Weighted clusters for a compass–Heisenberg-type model on the maple-leaf lattice, K = (1, 1, 1), J = −0.3

Spins 1/2 with Pauli matrices σ = (X, Y, Z) sit on the infinite maple-leaf lattice (3⁴.6). Its 2D cell has six sites (A1 to A6), and A4(0,−1) is A4 shifted by (0,−1) cells. Each cell's 15 bonds form three symmetry classes:
class 1, K₁ = 1: x-bonds A1–A2, A1–A6, A2–A6; y-bonds A3–A4, A3–A5, A4–A5 (making triangles)
class 2, K₂ = 1: z-bonds A1–A4(0,−1), A2–A3, A5–A6(−1,0) (making dimers)
class 3, K₃ = 1: z-bonds A1–A3(0,−1), A1–A5(1,0), A2–A4(0,−1), A2–A5, A3–A6, A4–A6(−1,0) (making hexagons)
H = Σ K σᵞᵢσᵞⱼ + J Σ σᵢ·σⱼ counts each bond once, with J = −0.3. Here γ is the bond's own axis. Bound the ground-state energy per site, e.

Bounds are rounded outwards (lower ones down, upper ones up). Unless stated otherwise, gaps and percentages come from the printed numbers.

Let k₁, k₂, k₃ be the means of ⟨σᵞσᵞ⟩ over each class and c₁, c₂, c₃ those of ⟨σ·σ⟩ over each class. Then e = k₁ + 0.5 k₂ + k₃ − 0.3 c₁ − 0.15 c₂ − 0.3 c₃. A symmetry that permutes the bonds' axes permutes X, Y and Z with them, by a rotation that includes time reversal if the permutation is odd. One bond is diagonal in Bell states, with levels −0.1, −1.3, 0.7, 0.7. Term by term, e ≥ −(5/2) × 1.3 = −3.2500.

Any state bounds e from above. These repeat a unit along the given cell vectors, perhaps with commuting or disjoint gates on top, so that interval arithmetic can evaluate them on the infinite lattice.
optimized unit | repeated by | e ≤
six unentangled spins | (1,0) (0,1) | −1.35 + 10⁻⁶
six spins with 15 commuting gates exp(−iθSᶻSᶻ), one a bond, in local axes | (1,0) (0,1) | −1.5020
one 16-site and one 8-site cluster | (2,0) (0,2) | −1.4716
one 16-site and one 8-site cluster joined by three 4-site, two 3-site and one 2-site gate | (2,0) (0,2) | −1.5009

For Anderson's cluster bound, spread one cell's total couplings, 6 for k₁, 3 for k₂, 6 for k₃, −1.8 for c₁, −0.9 for c₂ and −1.8 for c₃, over the matching terms in a cluster, to make an operator W. Averaged over its symmetry copies, ⟨W⟩ = 6e in the ground state, so e ≥ λ/6 for its lowest eigenvalue λ. The weights can be tuned, and other terms added with weights that cancel over equivalent places, since neither changes that average. These are six of 47 clusters tried with tuned weights, each the best trade-off of bound and simplicity in its size range, except IV, picked as a weaker contrast:
I, A1 with four of its five neighbours: A1, A3(0,−1), A4(0,−1), A2, A6
II, A1 with its five neighbours and one further site: A1, A5(1,0), A6, A2, A4(0,−1), A3(0,−1), A5(0,−1)
III, a class-2 bond with its six neighbours: A1, A4(0,−1), A2, A3(0,−1), A6, A5(0,−1), A5(1,0), A6(−1,−1)
IV, a class-1 triangle with its six neighbours: A1, A2, A6, A3, A4(0,−1), A5(1,0), A5, A3(0,−1), A4(1,0)
V, A1 with its five neighbours and five further sites: A1, A5(1,0), A6, A2, A4(0,−1), A3(0,−1), A4(1,0), A3(1,0), A2(1,0), A3, A5(0,−1)
VI, a class-1 triangle with its six neighbours and three further sites: A1, A2, A6, A3, A4(0,−1), A5(1,0), A5, A3(0,−1), A4(1,0), A4, A3(1,0), A5(0,−1)

The table has certified lower bounds on e, with the number of free weights in brackets. The gap is from a row's best bound to the best trial state's energy, relative to that energy's magnitude, 1.5020.
cluster | sites | bonds by class | equal weights | tuned weights | added pair terms | added four-site terms | gap | seconds
I | 5 | 4+1+2 | −1.6772 | −1.6327 (8) | −1.6136 (18) | −1.6136 (26) | 7.4% | 0.2
II | 7 | 6+2+3 | −1.6271 | −1.5454 (16) | −1.5241 (44) | not run | 1.5% | 0.9
III | 8 | 6+3+4 | −1.6194 | −1.5330 (8) | −1.5192 (19) | not run | 1.1% | 0.7
IV | 9 | 6+3+6 | −1.5964 | −1.5474 (4) | −1.5159 (10) | not run | 0.93% | 0.5
V | 11 | 9+4+6 | −1.5869 | −1.5186 (32) | −1.5106 (126)* | not run | 0.57% | 52
VI | 12 | 12+3+6 | −1.5840 | −1.5234 (8) | −1.5118 (25) | not run | 0.65% | 11
A * marks a search that stopped early. On V, tuned weights close 80% of the gap from −1.5869 and added pair terms 9.4%.

Number the sites of VI from 1 to 12. Each row's terms share its weight evenly.
for | terms | equal weight | mean in a ground state of that W | tuned weight
k₁ | 1–2, 1–3, 2–3 | 1.5 | −0.069 | 3.2
k₁ | 4–7, 5–8, 6–9 | 1.5 | −0.046 | 1.4
k₁ | 4–10, 5–12, 6–11 | 1.5 | −0.264 | 0.9
k₁ | 7–10, 8–12, 9–11 | 1.5 | −0.426 | 0.5
k₂ | 1–5, 2–4, 3–6 | 3 | −0.853 | 3
k₃ | 1–6, 2–5, 3–4 | 3 | −0.819 | 3.3
k₃ | 1–8, 2–7, 3–9 | 3 | −0.838 | 2.7
c₁ | 1–2, 1–3, 2–3 | −0.45 | 0.843 | −2.6
c₁ | 4–7, 5–8, 6–9 | −0.45 | 0.961 | 0.9
c₁ | 4–10, 5–12, 6–11 | −0.45 | 0.910 | −0.1
c₁ | 7–10, 8–12, 9–11 | −0.45 | 0.948 | 0
c₂ | 1–5, 2–4, 3–6 | −0.9 | −0.342 | −0.9
c₃ | 1–6, 2–5, 3–4 | −0.9 | −0.412 | −0.8
c₃ | 1–8, 2–7, 3–9 | −0.9 | −0.224 | −1
Equal weights let k₁ be −0.426 on 7–10 but −0.046 on the equivalent 4–7. Tuning gives these two terms the weights 0.17 and 0.47, and both means become −0.161 in a mixture of the tuned W's lowest states. With these rounded weights, interval Cholesky factorization proves W ≥ −9.1415, so e ≥ −1.5236. The table's −1.5234 comes from a separate certificate, with the weights tuned to seven decimals.

That optimum still tells apart operators that the lattice makes equivalent. Added terms equalize the sets (a), (b) and (c) in turn, each the best of up to four tried, using five of the 17 further free weights.
set | added terms | mean just before its turn | weight
(a) | Y₁Y₂, Y₁Y₃, Y₂Y₃ | 0.237 | 3.237
(a) | X₄X₇, X₅X₈, X₆X₉ | 0.206 | −1.768
(a) | X₄X₁₀, X₅X₁₂, X₆X₁₁ | 0.191 | −0.54
(a) | X₈X₁₂, X₇X₁₀, X₉X₁₁ | 0.182 | −0.929
(b) | Z₁Z₄, Z₂Z₆, Z₃Z₅ | −0.860 | −1.089
(b) | Z₁Z₁₂, Z₂Z₁₀, Z₃Z₁₁ | −0.850 | 1.089
(c) | X₁X₉, X₂X₈, X₃X₇ | −0.017 | −0.216
(c) | Y₁Y₉, Y₂Y₈, Y₃Y₇ | −0.002 | 0.216
The 14 earlier weights are now 7.862, −0.96, −0.288, −0.614, 3, 2.566, 3.434, −4.426, 1.654, 0.244, 0.728, −0.9, −0.964, −0.836. With this rounding, W ≥ −9.0735, so e ≥ −1.5123, a gain of 0.0113. With unrounded weights, the three steps bring 90%, 7% and 3% of the gain. The table's −1.5118 comes from a separate certificate, with all 25 free weights tuned to seven decimals.

The best lower bound is the table's entry for V with added pair terms, whose certificate isn't printed. So −1.5106 ≤ e ≤ −1.5020, which is 0.1520 to 0.1606 below the unentangled state's −1.35. Diagonalizing 12 sites with periods (1,2) (1,0) gives an uncertified −1.5065.
uncertified mean | optimum of cluster V | best trial state | difference × coefficient in e
k₁ | −0.1671 | −0.1540 | 0.0131
k₂ | −0.8834 | −0.9003 | −0.0085
k₃ | −0.8838 | −0.9016 | −0.0178
c₁ | 0.9545 | 0.9657 | −0.0034
c₂ | −0.5963 | −0.6550 | 0.0088
c₃ | −0.5972 | −0.6503 | 0.0159
The last column adds up to 0.0081, which differs from cluster V's gap of 0.0086 as its optimum's means are only approximate.

Retuning cluster V, without added terms, at other values of J gives these bounds, beside some of its uncertified means:
J | e ≥ | c₁ | c₂ | c₃
−0.9 | −2.1087 | 0.92 | 0.72 | 0.74
−0.7 | −1.7674 | 0.87 | 0.29 | 0.30
−0.5 | −1.5860 | 0.88 | −0.20 | −0.19
−0.1 | −1.5367 | 0.99 | −0.84 | −0.83
0.1 | −1.6242 | 0.99 | −1.04 | −1.07
0.5 | −2.0581 | −0.24 | −0.25 | −1.64
Used as a trial state at another J, the original ground state has energy e + (c₁ + 0.5 c₂ + c₃)(J + 0.3), which can't be below that row's bound. Since e ≤ −1.5020, J = −0.1 gives c₁ + 0.5 c₂ + c₃ ≥ (−1.5367 + 1.5020)/0.2 ≥ −0.174 and J = −0.5 gives c₁ + 0.5 c₂ + c₃ ≤ (−1.5860 + 1.5020)/(−0.2) ≤ 0.420.